Magnetization steps of spins 1/2 on an 18-site fragment of the face-centred cubic lattice

All 18 sites have spin s = 1/2. H = Σ J Sᵢ·Sⱼ over 35 bonds:
J = 1 on 1–3, 1–5, 1–6, 1–8, 2–4, 2–6, 2–7, 2–9, 3–5, 3–8, 4–7, 4–9, 5–8, 5–12, 6–8, 6–9, 6–13, 7–9, 7–14, 10–12, 10–13, 10–15, 10–17, 11–13, 11–14, 11–16, 11–18, 12–15, 12–17, 13–17, 13–18, 14–16, 14–18, 15–17, 16–18
Bound the lowest energy E(S) of each total spin. With M the total Sᶻ, which M are provably the ground state's in H − hM?

Bounds on E(S) are rounded outwards (lower ones down, upper ones up), and the largest ε is rounded up. Gaps, steps and percentages come from the printed numbers.

The polarized state has E(9) = 35×0.25 = 8.75. A magnon Σ uᵢS⁻ᵢ lowers this by ε if εuᵢ = Σⱼ J sⱼ(uᵢ − uⱼ). Here Σⱼ J sⱼ is 2 on {1,2,5,7…12,14,17,18}, 1.5 on {3,4,15,16} and 2.5 on {6,13}, which leads to ε(ε − 3/2)(ε − 2)²(ε − 5/2)⁴(ε − 3)(ε² − (5/2)ε + 1/2)(ε³ − (11/2)ε² + (17/2)ε − 11/4)(ε⁴ − (17/2)ε³ + 24ε² − (97/4)ε + 19/4) = 0. The largest ε is the top root of ε⁴ − (17/2)ε³ + 24ε² − (97/4)ε + 19/4, just under 3.6252. Magnons are bosons whose hard cores and SᶻSᶻ repulsion (J > 0) only raise the energy, so E(9 − k) ≥ 8.75 − 3.6252k, and ε is the saturation field.

For S = 6, split H − 3M into solvable pieces, whose minima add up to a lower bound. S(A) sums the spins on the sites A, and a ⊗ b → c gives the sizes of two spins and of their sum. M′ is a piece's own M:
  0.25 S₁·S₆ − 0.25M′ is least at 1/2 ⊗ 1/2 → 0: 0.25×(−0.75) − 0.25×0 = −0.1875; likewise S₂·S₆, S₆·S₈, S₆·S₉, S₁₀·S₁₃, S₁₁·S₁₃, S₁₃·S₁₇ and S₁₃·S₁₈
  S₅·S₁₂ − M′ is least at 1/2 ⊗ 1/2 → 0: −0.75 − 1×0 = −0.75; likewise S₇·S₁₄
  0.5 S₆·S₁₃ − 0.5M′ is least at 1/2 ⊗ 1/2 → 0: 0.5×(−0.75) − 0.5×0 = −0.375
  0.5 S₆·S(1,8) − 0.75M′ is least at 1/2 ⊗ 1 → 1/2: 0.5×(−1) − 0.75×(1/2) = −0.875; likewise S₆·S(2,9), S₁₃·S(10,17) and S₁₃·S(11,18)
  0.25 S₆·S(1,2,8,9,13) is least at 1/2 ⊗ 5/2 → 2: 0.25×(−1.75) = −0.4375; likewise S₁₃·S(6,10,11,17,18)
  0.5 S(1,3,5,8)² − 2M′ is least at spin 1: 0.5×2 − 2×1 = −1; likewise S(2,4,7,9)², S(10,12,15,17)² and S(11,14,16,18)²
Bonds in several pieces get their full J: 0.5 + 2×0.25 = 1 on 1–6, 6–13 (and bonds equivalent by symmetry). The pieces' fields total 2 + 0.75 + 0.25 = 3 on 1, 2, 8, 9, 10, 11, 17, 18; 2 on 3, 4, 15, 16; 2 + 1 = 3 on 5, 7, 12, 14; 2×0.75 + 0.5 + 4×0.25 = 3 on 6, 13. The field missing on single spins costs at most 4×1×(1/2) = 2. Subtract the squares' s(s+1) terms, 6. The sum is −8×0.1875 − 2×0.75 − 0.375 − 4×0.875 − 2×0.4375 − 4×1 − 2 − 6 = −19.75, so at M = S, E(S) ≥ −19.75 + 3S.

A moment bound minimizes ⟨H⟩ requiring only ⟨O†O⟩ ≥ 0 for spin polynomials O of a given degree (at degree 3, scalars and vectors on connected sites), and that S² acts as S(S+1) in the moments used. From degree 2 it also uses two facts about a sector's lowest state: ⟨[H, Sᵢ·Sⱼ×Sₖ]⟩ = 0, and ⟨[O, [H, O]]⟩ ≥ 0 for O = Σ c Sᵢ·Sⱼ. At S = 6 the sizes are 29 (<0.1 s), 986 (3 s) and 2105 (8 s) moments. Certified bounds on E(S), with the pieces retuned for each S:
S | multiplets | magnons ≥ | pieces ≥ | degree 1 ≥ | degree 2 ≥ | degree 3 ≥ | trial ≤
8 | 17 | 5.124 | 5.000 | −3.692 | 5.124 | 5.124 | 5.125
7 | 135 | 1.499 | 1.416 | −6.147 | 1.990 | 2.098 | 2.119
6 | 663 | −2.126 | −1.750 | −8.256 | −0.825 | −0.684 | −0.638
5 | 2244 | −5.751 | −4.750 | −10.037 | −3.123 | −2.965 | −2.872
4 | 5508 | −9.376 | −7.084 | −11.501 | −4.929 | −4.770 | −4.620
3 | 9996 | −13.002 | −8.250 | −12.652 | −6.366 | −6.207 | −6.036
2 | 13,260 | −16.627 | −9.250 | −13.492 | −7.482 | −7.325 | −7.168
1 | 11,934 | −20.252 | −10.250 | −14.020 | −8.227 | −8.119 | −8.037
0 | 4862 | −23.877 | −10.250 | −14.251 | −8.529 | −8.479 | −8.465

Relative to the spectrum's width, about 8.75 + 8.465 = 17.215, the worst gaps to the trial energies are 90% for magnons (at S = 0), 14% for pieces (at S = 4), 51% for degree 1 (at S = 8), 1.9% for degree 2 (at S = 3) and 0.99% for degree 3 (at S = 3).

M = S is lowest wherever its trial energy − hS is below the lower bound − hS′ of every other spin S′. That proves these steps below saturation:
  M = 0 between h = 0 and −8.119 + 8.465 = 0.346
  M = 1 between h = −8.037 + 8.479 = 0.442 and −7.325 + 8.037 = 0.712
  M = 2 between h = −7.168 + 8.119 = 0.951 and −6.207 + 7.168 = 0.961
  M = 4 between h = −4.62 + 6.207 = 1.587 and −2.965 + 4.62 = 1.655
  M = 5 between h = −2.872 + 4.77 = 1.898 and −0.684 + 2.872 = 2.188
  M = 6 between h = −0.638 + 2.965 = 2.327 and 2.098 + 0.638 = 2.736
  M = 7 between h = 2.119 + 0.684 = 2.803 and 5.124 − 2.119 = 3.005
  M = 8 between h = 5.125 − 2.098 = 3.027 and 8.75 − 5.125 = 3.625
The widest of these, at 8/9 of the full M, spans 16% of the saturation field. The table leaves M = 3 undecided.